Vibrational levels v = 0 to 7 of ⁸⁷Rb⁷⁹Br

The ¹Σ⁺ state of ⁸⁷Rb⁷⁹Br, not rotating, is modelled in cm⁻¹ on the whole line by

H = −0.4932 d²/dx² + V, V = 13610y² − 400y³ + 900y⁴ + 1400y⁵ + 700y⁶, y = 1 − e⁻ˣ < 1.

Here x = 1.1(r − 3.026) for a bond length r in Å, and the reduced mass 41.361 u gives the kinetic coefficient K = 0.4932. V was fitted to CCSD(T)/def2-TZVPP energies from 2.77 to 3.41 Å (rms error 0.2 cm⁻¹ about its unrounded minimum) and made to keep a single well outside that range; the rounded numbers define H.

Enclose the eigenvalues E₀ < … < E₇. Could a single Morse curve have these 8 levels? All claims are about this model, not about experiment.

Bounds, including derived ones and any figure marked "at least", are rounded outwards (lower ones down, upper ones up). Unless stated otherwise, widths and differences come from the printed numbers.

A lower bound on E₇ from a trial function needs one on E₈ first. The Morse curve M = 13700(y − 0.0006)² − 3 lies under V, since V − M ≈ 2.995 + 16.44y − 90y² − 400y³ + 900y⁴ + 1400y⁵ + 700y⁶ is never negative for y ≤ 1 (Sturm's theorem). Its levels, 164.3014(v + ½) − 0.4932(v + ½)² − 3, are lower bounds by the min–max principle: E₀ ≥ 79.0, E₁ ≥ 242.3, E₂ ≥ 404.6, E₃ ≥ 566.0, E₄ ≥ 726.3, E₅ ≥ 885.7, E₆ ≥ 1044.1, E₇ ≥ 1201.5 and E₈ ≥ 1357.9.

As trial functions take φ_v = exp(−(166 − v)x − 166.6e⁻ˣ) L_v^(332 − 2v)(333.2e⁻ˣ), with L a Laguerre polynomial. They are the eigenfunctions of a Morse curve close to 13689(y − 0.0006)², and their mean energies ε and variances σ² are rational. Kato's inequalities, ε − σ²/(β − ε) ≤ E_v ≤ ε + σ²/(ε − α) for E_(v−1) ≤ α < ε < β ≤ E_(v+1), pass each level's best bound so far to its neighbour. Going down, the first step is 1203.16564 − 2.4176/(1357.9 − 1203.16564) for E₇. Going up from E₀ ≤ 81.8301, the first step is 244.75682 + 1.225/162.92672 for E₁.

v | ε | σ² | lower | upper
0 | 81.83007 | 0.5857 | 81.8264 | 81.8301
1 | 244.75682 | 1.225 | 244.7492 | 244.7644
2 | 406.76139 | 1.328 | 406.7531 | 406.7696
3 | 567.85001 | 1.222 | 567.8423 | 567.8576
4 | 728.02881 | 1.136 | 728.0216 | 728.0360
5 | 887.30378 | 1.230 | 887.2960 | 887.3116
6 | 1045.68081 | 1.621 | 1045.6705 | 1045.6911
7 | 1203.16564 | 2.4176 | 1203.1500 | 1203.1810

Lehmann's method uses all functions at once: if (H − λ)(H − 1357.9) is negative on a j-dimensional space, at least j levels lie between λ and 1357.9, and as at most 8 lie below that, E_(8−j) > λ. Take exp(−(159 + k)x − 166.6e⁻ˣ) for k = 0, …, N − 1, which span φ₀ to φ₇ at N = 8. With Ritz values from above, the widths for some of the levels, in parts per million of the fundamental (162.9 cm⁻¹), are as follows. The first row is the table above, and the others are taken before rounding. Only the first row's time includes optimizing the exponents.

functions | E₀ | E₁ | E₃ | E₅ | E₆ | E₇ | time
one each | 23 | 93 | 94 | 96 | 130 | 190 | 900 ms
N = 8 | <0.001 | <0.001 | 0.19 | 9.3 | 21 | 76 | 9 ms
N = 12 | <0.001 | <0.001 | <0.001 | <0.001 | <0.001 | 3.8 | 10 ms
N = 16 | <0.001 | <0.001 | <0.001 | <0.001 | <0.001 | <0.001 | 20 ms

For v = 2, 3 and 4, ε is provably below E_v (by up to 0.00051), so the mean alone would have been a false upper bound. The best of these enclosures for ⁸⁷Rb⁷⁹Br, rounded outwards, are:

v | E_v | E_v − 2E_(v−1) + E_(v−2)
0 | [81.82685, 81.82686] | –
1 | [244.75591, 244.75592] | –
2 | [406.76160, 406.76161] | [−0.92339, −0.92335]
3 | [567.85052, 567.85053] | [−0.91679, −0.91675]
4 | [728.02903, 728.02904] | [−0.91043, −0.91039]
5 | [887.30330, 887.30331] | [−0.90426, −0.90422]
6 | [1045.67927, 1045.67928] | [−0.89832, −0.89828]
7 | [1203.16268, 1203.16269] | [−0.89258, −0.89254]

A Morse spectrum has equal second differences, so these levels are not one. Extrapolating it from the lowest three gives 21E₂ − 35E₁ + 15E₀ for v = 7. That lies in [1202.93915, 1202.93986], and is too low by at least 0.22 cm⁻¹.

Gaps and ratios use the printed bounds unless stated. Intermediate decimals and uncertified values are each rounded from full precision.